The C5–S9 π bond order in the tetrathiafulvalene radical cation from density matrices under an energy cap

The tetrathiafulvalene radical cation, C₆H₄S₄⁺, has the SMILES C1=CSC(=C2SC=CS2)S1 when neutral, whose order numbers its heavy atoms. It is held planar, with these (y, z) in Å and their images under y → −y and z → −z: C1 (0.67, −3.14), S3 (−1.43, −1.62), C4 (0, −0.70). Hydrogens lie on the outer bisectors, with C–H = 1.09 Å. Ĥ is the Coulomb Hamiltonian of 9 of its 13 valence π electrons (94 electrons in all are frozen) in 8 orbitals: π₃² π₄² π₅² π₆² π₇¹ of Hartree–Fock (ROHF) in 6-31G, and the 3 virtual π combinations closest to the STO-3G space. Its rounded integrals define a finite-basis problem, not the continuum one. Energies are in mEh, with totals counted from E(ROHF) = −1818.989 Eh. The spin-averaged Fock levels are π₃ −595, π₄ −585, π₅ −572, π₆ −507, π₇ −306 (18% each on C4 and C5), π₈ 38 (38% each on C4 and C5), π₉ 81 and π₁₀ 82. Percentages are uncertified weights of orbitals on atoms and, below, of vectors in excitations i → a of the ROHF determinant (only the largest are listed).

ψ is the lowest of 588 ²B₃u states (in D₂h), and A is the C5–S9 π bond order, ½(u†v + v†u) summed over spin, for their atomic p_x orbitals u and v, averaged over its D₂h images. Operators are projected on these states. Atomic orbitals are the valence STO-3G functions, projected on all valence π orbitals, inactive ones included, and Löwdin-orthogonalized. Enclose ⟨A⟩ in ψ by semidefinite programs over the 316 elements of the spin-averaged one- and two-electron density matrices, given the electron number N, the spin S and an upper bound U on the energy. Only the mean of S² is imposed, which is weaker than working in the state of largest S_z. Bounds are rounded outwards. Widths are taken from the printed bounds; other table entries, intermediate steps and diagnostics use unrounded values.

The one-electron matrix of A has the rounded eigenvalues −0.1762, −0.1565, 0 (×4), 0.0258, 0.0828, and the frozen electrons add 0.4484. Filling the unrounded ones from either end with 5 up spins and 4 down spins gives A₋ = −0.218 ≤ A ≤ A₊ = 0.666. Shell by shell, ROHF gives 0.4484 (frozen electrons) + 2×0.0048 (π₃) + 2×0.0729 (π₆) − 0.1553 (π₇) ≈ 0.448. Every state has ⟨O†O⟩ ≥ 0 for O ~ aa (D), a†a† (Q) and a†a (G), and ⟨O†O + OO†⟩ ≥ 0 for aaa (T1) and a†aa (T2). For O ~ a†a that keep its spin and spatial symmetry, the eigenstate ψ also obeys 4 Brillouin equations ⟨[Ĥ, O]⟩ = 0 (B) and, being the lowest, stability, ⟨[O†, [Ĥ, O]]⟩ ≥ 0 (St). So ⟨A⟩ lies between the extremes of A over all density matrices that pass these tests and have ⟨Ĥ⟩ ≤ U; no gap is needed. With U = −44.78, from full CI, verified dual solutions give these intervals, whose widths are in units of 0.00809, the distance from ROHF's 0.44845 to the uncertified true 0.44036:
conditions | largest block | seconds | energy ≥ | ⟨A⟩ | width
D and occupations ≤ 2 | 12 | 0.10 | −2363 | [−0.218, 0.666] | 110
DQ | 12 | 0.14 | −515 | [−0.029, 0.526] | 69
DQG | 16 | 0.25 | −65 | [0.349, 0.472] | 15
DQG + B | 16 | 0.26 | −65 | [0.363, 0.460] | 12
DQG + T1 + T2 | 128 | 5.5 | −48.0 | [0.412, 0.458] | 5.7
DQG + T1 + T2 + B | 128 | 5.0 | −48.0 | [0.422, 0.449] | 3.3

B removes 21% of the DQG width. It cannot raise the energy bound, since the relaxed set is closed under orbital rotations. T1 and T2 take the distance from that bound to U from 20.22 to 3.22, for which a square-root law predicts a width of 0.123×√(3.22/20.22) ≈ 0.049; it is 0.046. Keeping occupations between 0 and 2, DQG + B gives [0.314, 0.475] without D, [0.306, 0.472] without Q and [−0.015, 0.513] without G.

On states of this N and S, with the squares O†O sorted by O's spin, the DQG certificates read, with rounded multipliers, A − 0.349 ⪰ 0.00225(U − Ĥ) + squares, whose mean in ψ includes 42% from singlet G, 25% from triplet G and 15% from singlet Q; and 0.472 − A ⪰ 0.000914(U − Ĥ) + squares, whose mean in ψ includes 39% from singlet G, 35% from triplet G and 13% from singlet Q. DQG's extreme one-electron density matrices (uncertified) differ most in:
element | of A | at the minimum | in ψ | at the maximum
π₃–π₇ | 0.0616 | −0.210 | −0.019 | 0.144
π₆–π₈ | 0.0476 | −0.146 | 0.008 | 0.180
π₇ | −0.1553 | 1.203 | 1.002 | 1.012
π₆ | 0.0729 | 1.788 | 1.956 | 1.948
The minimum has |⟨[Ĥ, O]⟩| = 100 for the rotation of π₆ into π₈, and a violated doublet T2 condition, led by a†(π₈) a(π₈) a(π₃). The maximum has |⟨[Ĥ, O]⟩| = 110 for the rotation of π₆ into π₈, and a violated doublet T2 condition, led by a†(π₈) a(π₈) a(π₆).

Looser caps give these intervals, beside the extremes over genuine states under the same cap:
cap U | all ²B₃u states (uncertified) | DQG | DQG + B | DQG + B + St
none | – | [−0.218, 0.666] | [−0.193, 0.639] | [−0.084, 0.631]
0 (ROHF) | [0.331, 0.486] | [0.267, 0.501] | [0.278, 0.486] | [0.278, 0.486]
−43.0 (CISD) | [0.423, 0.455] | [0.345, 0.474] | [0.359, 0.461] | [0.359, 0.461]
−44.78 (full CI) | [0.4395, 0.4413] | [0.349, 0.472] | [0.363, 0.460] | [0.363, 0.460]

With no cap, B and St leave 81% of DQG's interval, and B alone 94%.